Casimir bounds for Ni₈Cu₄ as a cubane inside an eight-membered ring

Sites 1, 2, 3, 4 are Cu²⁺ (s = 1/2); sites 5…12 are Ni²⁺ (s = 1). H = Σ J Sᵢ·Sⱼ over 26 bonds (model values, cm⁻¹):
J = 60 on 1–5, 2–7, 3–9, 4–11
J = 20 on 1–2, 1–3, 1–4, 1–6, 1–12, 2–3, 2–4, 2–6, 2–8, 3–4, 3–8, 3–10, 4–10, 4–12
J = 12 on 5–6, 5–12, 6–7, 7–8, 8–9, 9–10, 10–11, 11–12
Bound E₀, the lowest of its 104,976 energies, by splitting H into solvable pieces.

Bounds are rounded outwards (lower ones down, upper ones up). Gaps, the slack and its shares come from the printed numbers.

If H is a sum of pieces, E₀ is at least the sum of their lowest eigenvalues. S(A) sums the spins on the sites A, so S(A)² = Σ s(s+1) + 2Σ Sᵢ·Sⱼ. Two such spins of sizes a and b, coupled to c (written a ⊗ b → c), have S(A)·S(B) = [c(c+1) − a(a+1) − b(b+1)]/2. Images are under the 8 symmetries generated by (2 4)(6 12)(7 11)(8 10) and (1 2)(3 4)(5 7)(8 12)(9 11).

Minimizing each bond, E₀ ≥ −6×20×(1/2)×(1/2 + 1) − 4×60×(1/2)×(1 + 1) − 8×20×(1/2)×(1 + 1) − 8×12×1×(1 + 1) = −682. That would need S₁·S(2…6,12) = −3×0.75 − 3×1 = −5.25, below its minimum −2.75.

A star is a site with some of its neighbours. A linear program shares the couplings among stars:
  10 S₁·S(2,5,6,12) ≥ −10×(1/2)×(7/2 + 1) = −22.5 [8 images]
  12 S₅·S(1,6,12) ≥ −12×1×(5/2 + 1) = −42; likewise S₇·S(2,6,8), S₉·S(3,8,10) and S₁₁·S(4,10,12)
  10 S₁·S(3,5) ≥ −10×(1/2)×(3/2 + 1) = −12.5; likewise S₂·S(4,7), S₃·S(1,9) and S₄·S(2,11)
  18 S₁·S₅ ≥ −18×(1/2)×(1 + 1) = −18; likewise S₂·S₇, S₃·S₉ and S₄·S₁₁
Pairs in several pieces get their full J: 2×10 = 20 on 1–2, 1–3, 1–6; 18 + 12 + 3×10 = 60 on 1–5 (and pairs equivalent by symmetry). So E₀ ≥ −8×22.5 − 4×42 − 4×12.5 − 4×18 = −470. No weights do better: ⟨Sᵢ·Sⱼ⟩ = −0.25 on 1–2, 1–3; −1 on 1–5; −0.5 on 1–6; −1.25 on 5–6 (and images) obeys all such inequalities at this energy. But it makes S(1,5,6)² = 4.75 + 2×(−1 − 0.5 − 1.25) = −0.75, below its minimum 0.75.

Adding triangles and tetrahedra:
  5 S₁·S(2,3,5) ≥ −5×(1/2)×(2 + 1) = −7.5 [8 images]
  5 S₁·S(2,5) ≥ −5×(1/2)×(3/2 + 1) = −6.25 [8 images]
  8 S₁·S(5,6) ≥ −8×(1/2)×(2 + 1) = −12 [8 images]
  6 S(1,5,6)² ≥ 6×(1/2)×(3/2) = 4.5 [8 images]
Pairs in several pieces get their full J: 4×5 = 20 on 1–2, 1–3; 2×12 + 2×8 + 4×5 = 60 on 1–5; 12 + 8 = 20 on 1–6 (and pairs equivalent by symmetry). Subtract the squares' s(s+1) terms, 48×0.75 + 96×2 = 228. So E₀ ≥ −8×7.5 − 8×6.25 − 8×12 + 8×4.5 − 228 = −398. Bicliques such as S(1,2)·S(3,4,6) gain nothing.

S(A)², S(B)² and S(A)·S(B) commute, so mixed pieces are solvable too, bonded or not:
  (10/3) S₁·S(2…6) + (1/3) S(2…6)² is least at 1/2 ⊗ 5/2 → 2: (10/3)×(−7/4) + (1/3)×(35/4) = −35/12 [8 images]
  −(4/3) S₁·S(2,3,7,8,9) + (1/3) S(2,3,7,8,9)² is least at 1/2 ⊗ 1 → 3/2: −(4/3)×(1/2) + (1/3)×2 = 0 [8 images]
  (10/3) S₁·S(2,3,4,5) + (1/3) S(2,3,4,5)² is least at 1/2 ⊗ 5/2 → 2: (10/3)×(−7/4) + (1/3)×(35/4) = −35/12 [4 images]
  −(2/3) S(1,5)·S(2,4,7) + (13/3) S(1,5)² + (1/6) S(2,4,7)² is least at 1/2 ⊗ 1 → 3/2: −(2/3)×(1/2) + (13/3)×(3/4) + (1/6)×2 = 13/4 [8 images]
  (76/9) S(1,5)·S(6,12) + (76/9) S(1,5)² is least at 3/2 ⊗ 2 → 1/2: (76/9)×(−9/2) + (76/9)×(15/4) = −19/3 [4 images]
  (56/9) S₁·S(5,6) + (7/9) S(5,6)² is least at 1/2 ⊗ 2 → 3/2: (56/9)×(−3/2) + (7/9)×6 = −14/3 [8 images]
Pairs in several pieces get their full J: 6×10/3 + 8×2/3 − 4×2/3 − 2×4/3 = 20 on 1–2; 6×10/3 + 6×2/3 + 4×1/3 − 4×4/3 = 20 on 1–3; 152/9 + 2×26/3 + 2×56/9 + 3×10/3 + 4×2/3 + 2×1/3 = 60 on 1–5; 76/9 + 56/9 + 10/3 + 3×2/3 = 20 on 1–6; 5×2/3 − 3×2/3 − 4/3 = 0 on 1–7; 2×2/3 − 4/3 = 0 on 1–8; 3×2/3 + 2×1/3 − 2×4/3 = 0 on 1–9; 76/9 + 14/9 + 3×2/3 = 12 on 5–6; 2×2/3 − 2×2/3 = 0 on 5–7 (and pairs equivalent by symmetry). Subtract the squares' s(s+1) terms, (796/9)×(3/4) + (872/9)×2 = 2341/9. So E₀ ≥ −8×35/12 − 4×35/12 + 8×13/4 − 4×19/3 − 8×14/3 − 2341/9 = −2986/9.

Any state's mean energy bounds E₀ from above. A collinear state with 3, 4, 5, 7, 10 down frustrates 1–2, 1–6, 1–12, 2–6, 2–8, 3–4, 3–10, 4–10, 8–9, 11–12 and gives −4×30 − 6×12 − 2×10 − 4×5 + 2×5 + 6×10 + 2×12 = −138. In a coupled state Sᵢ acts as gᵢS(A) (projection theorem), with g = 1 at first. Joining A to B adds the energy K times the product S(A)·S(B), where K = Σ J gᵢgⱼ over the bonds between them:
  Align S(6,8) to 2: g = 1/2.
  Align S(10,12) to 2: g = 1/2.
  S₂ with S₇, 1/2 ⊗ 1 → 1/2: product (0.75 − 0.75 − 2)/2 = −1, K = 60, energy −60; g scales by (0.75 − 1)/0.75 = −1/3 and 4/3.
  S₄ with S₁₁, 1/2 ⊗ 1 → 1/2: product (0.75 − 0.75 − 2)/2 = −1, K = 60, energy −60; g scales by (0.75 − 1)/0.75 = −1/3 and 4/3.
  S(2,7) with S(6,8), 1/2 ⊗ 2 → 3/2: product (3.75 − 0.75 − 6)/2 = −1.5, K = 2×20×(−1/3)×(1/2) + 2×12×(1/2)×(4/3) = 28/3, energy −14; g scales by (0.75 − 1.5)/3.75 = −1/5 and 6/5.
  S(4,11) with S(10,12), 1/2 ⊗ 2 → 3/2: product (3.75 − 0.75 − 6)/2 = −1.5, K = 2×20×(−1/3)×(1/2) + 2×12×(1/2)×(4/3) = 28/3, energy −14; g scales by (0.75 − 1.5)/3.75 = −1/5 and 6/5.
  S(2,6,7,8) with S(4,10,11,12), 3/2 ⊗ 3/2 → 3: product (12 − 3.75 − 3.75)/2 = 2.25, K = 20×(1/15)×(1/15) = 4/45, energy 0.2; g scales by 1/2 and 1/2.
  S₃ with S₉, 1/2 ⊗ 1 → 1/2: product (0.75 − 0.75 − 2)/2 = −1, K = 60, energy −60; g scales by (0.75 − 1)/0.75 = −1/3 and 4/3.
  S₁ with S₅, 1/2 ⊗ 1 → 1/2: product (0.75 − 0.75 − 2)/2 = −1, K = 60, energy −60; g scales by (0.75 − 1)/0.75 = −1/3 and 4/3.
  S(1,5) with S(2,4,6,7,8,10,11,12), 1/2 ⊗ 3 → 5/2: product (8.75 − 0.75 − 12)/2 = −2, K = 2×20×(−1/3)×(1/30) + 2×20×(−1/3)×(3/10) + 2×12×(3/10)×(4/3) = 232/45, energy −464/45; g scales by (0.75 − 2)/8.75 = −1/7 and 8/7.
  S(1,2,4…8,10,11,12) with S(3,9), 5/2 ⊗ 1/2 → 2: product (6 − 8.75 − 0.75)/2 = −1.75, K = 20×(−1/3)×(1/21) + 2×20×(−1/3)×(4/105) + 2×20×(−1/3)×(12/35) + 2×12×(12/35)×(4/3) = 1756/315, energy −439/45.
So E₀ ≤ −4×60 − 2×14 + 0.2 − 464/45 − 439/45 = −4318/15, with S = 2.

method | certified E₀ | relative gap to −301.31
26 bonds | ≥ −682.00 | 126%
+ 288 stars | ≥ −470.00 | 56%
+ 17 triangles and tetrahedra | ≥ −398.00 | 32%
+ 27 bicliques | ≥ −398.00 | 32%
40 pieces as above | ≥ −331.78 | 10%
SDP, ⟨O†O⟩ ≥ 0 for O linear in the spins (13 moments, <0.1 s) | ≥ −384.93 | 28%
SDP, O quadratic (292 moments, 0.4 s) | ≥ −304.70 | 1.1%
collinear | ≤ −138.00 | 54%
coupled | ≤ −287.86 | 4.5%
matrix-product state (80 multiplets kept, S = 2, 2 s) | ≤ −301.31 | 0

Uncertified ⟨Sᵢ·Sⱼ⟩, averaged over images, in the matrix-product state (coupled state in brackets): −0.050 (0.022) on 1–2, −0.046 (0.019) on 1–3, −0.962 (−1.000) on 1–5, 0.097 (0.225) on 1–6, −0.834 (−0.900) on 5–6. The last split's slack, −301.31 + 331.78 = 30.47, divides among its pieces by how far their means in that state (from unrounded correlations) exceed their minima:
piece | mean | minimum | share with images
(10/3) S₁·S(2…6) + (1/3) S(2…6)² | −1.75 | −35/12 | 31%
(56/9) S₁·S(5,6) + (7/9) S(5,6)² | −3.57 | −14/3 | 29%
−(2/3) S(1,5)·S(2,4,7) + (13/3) S(1,5)² + (1/6) S(2,4,7)² | 3.72 | 3.25 | 12%
(76/9) S(1,5)·S(6,12) + (76/9) S(1,5)² | −5.48 | −19/3 | 11%
(10/3) S₁·S(2,3,4,5) + (1/3) S(2,3,4,5)² | −2.26 | −35/12 | 9%
−(4/3) S₁·S(2,3,7,8,9) + (1/3) S(2,3,7,8,9)² | 0.31 | 0 | 8%